The first electron miniband of a GaAs/AlGaAs superlattice with four layers in 27 nm

At zero in-plane momentum, an electron's envelope u(z) has H = −(d/dz) p (d/dz) + V, with p = (38.1/m) meV nm² for a relative mass m. These model layers repeat without end:

layer | material | d (nm) | V (meV) | m
1 | Al0.2Ga0.8As | 3 | 165 | 0.084
2 | GaAs | 10 | 0 | 0.067
3 | Al0.2Ga0.8As | 4 | 165 | 0.084
4 | GaAs | 10 | 0 | 0.067

Enclose miniband 1 for all Bloch vectors, in meV.

All bounds are rounded outwards (lower ones down, upper ones up). Widths, gaps and percentages come from the printed bounds.

A free (Neumann) cut lets u jump, so it can only lower the levels. A hard (Dirichlet) one forces u = 0, and can only raise them. Neither leaves any dependence on the Bloch vector. Cutting all four interfaces leaves boxes with levels V + p(jπ/d)², from j = 0 if free and j = 1 if hard. Here p ≈ 453.6, 568.7, 453.6, 568.7 and pπ²/d² ≈ 497, 56.1, 280, 56.1. Rounded outwards, the free levels start 0, 0 and the hard ones 57, 57.

Cutting through the middles of layers 1 and 3 leaves two wells.

between layers | lowest free levels ≥ | lowest hard levels ≤
1 and 3 | 23.5, 92.3 | 32.2, 128.8
3 and 1 | 23.5, 92.3 | 32.2, 128.8

Sorted, these put miniband 1 in [23.5, 32.2] and miniband 2 above 23.5, which doesn't separate them.

Each level is certified by a count. A layer's solution with end values u and w gives ⟨H − E⟩ = a(u² + w²) − 2buw, where q = √(|E − V|/p), a = pq cot qd and b = pq/sin qd (hyperbolic if E < V). Adding these forms gives an exact Schur complement, a cyclic matrix in which neighbouring interfaces couple by −b (the last by +b if u is antiperiodic). So the levels below E number Σ ⌊qd/π⌋, over layers with E > V, plus that matrix's negative pivots (Wittrick–Williams).

By Floquet theory the bottom of miniband 1 is the first periodic level. At E = 23.5, with p and q unrounded in the later columns:

layer | E − V | q | qd | a | b
1 | −141.5 | 0.5585 | 1.676 | 271.74 | 98.29
2 | 23.5 | 0.2033 | 2.033 | −57.57 | 129.14
3 | −141.5 | 0.5585 | 2.234 | 259.22 | 54.89
4 | 23.5 | 0.2033 | 2.033 | −57.57 | 129.14

From the interface before layer 1, the diagonal is 214.17, 214.17, 201.65, 201.65 and the corner entry −129.14. These rounded entries have pivots 214, 169, 103, 5.6, of the same signs as the exact ones, so the count is 0 + 0 = 0 and the bottom is above 23.5.

The top of miniband 1 is the first antiperiodic level. At E = 26.3:

layer | E − V | q | qd | a | b
1 | −138.7 | 0.5530 | 1.659 | 269.68 | 99.07
2 | 26.3 | 0.2151 | 2.151 | −80.08 | 146.18
3 | −138.7 | 0.5530 | 2.212 | 256.91 | 55.59
4 | 26.3 | 0.2151 | 2.151 | −80.08 | 146.18

From the interface before layer 1, the diagonal is 189.60, 189.60, 176.83, 176.83 and the corner entry 146.18. These rounded entries have pivots 190, 138, 21.8, −7.8, of the same signs as the exact ones, so the count is 0 + 1 = 1 and the top is below 26.3.

Bisecting on the same count gives the levels for each choice of cut:

cut at | bottom ≥ | top ≤ | excess over the last row's width | time
every interface | 0 | 57 | 2043% | –
every barrier | 23.5 | 32.2 | 227% | 82 ms
middle of layer 1 only | 23.58 | 28.51 | 85% | 28 ms on average
middle of layer 2 only | 23.42 | 27.34 | 47% | –
middle of layer 3 only | 23.58 | 26.24 | none to these digits | –
middle of layer 4 only | 23.42 | 27.34 | 47% | –
no cut | 23.58 | 26.24 | – | 50 ms

With no cut, the bottom is also at most 23.59 and the top at least 26.23, so the width lies in [2.64, 2.66]. Miniband 2 starts in [28.50, 28.51], so the gap above lies in [2.26, 2.28].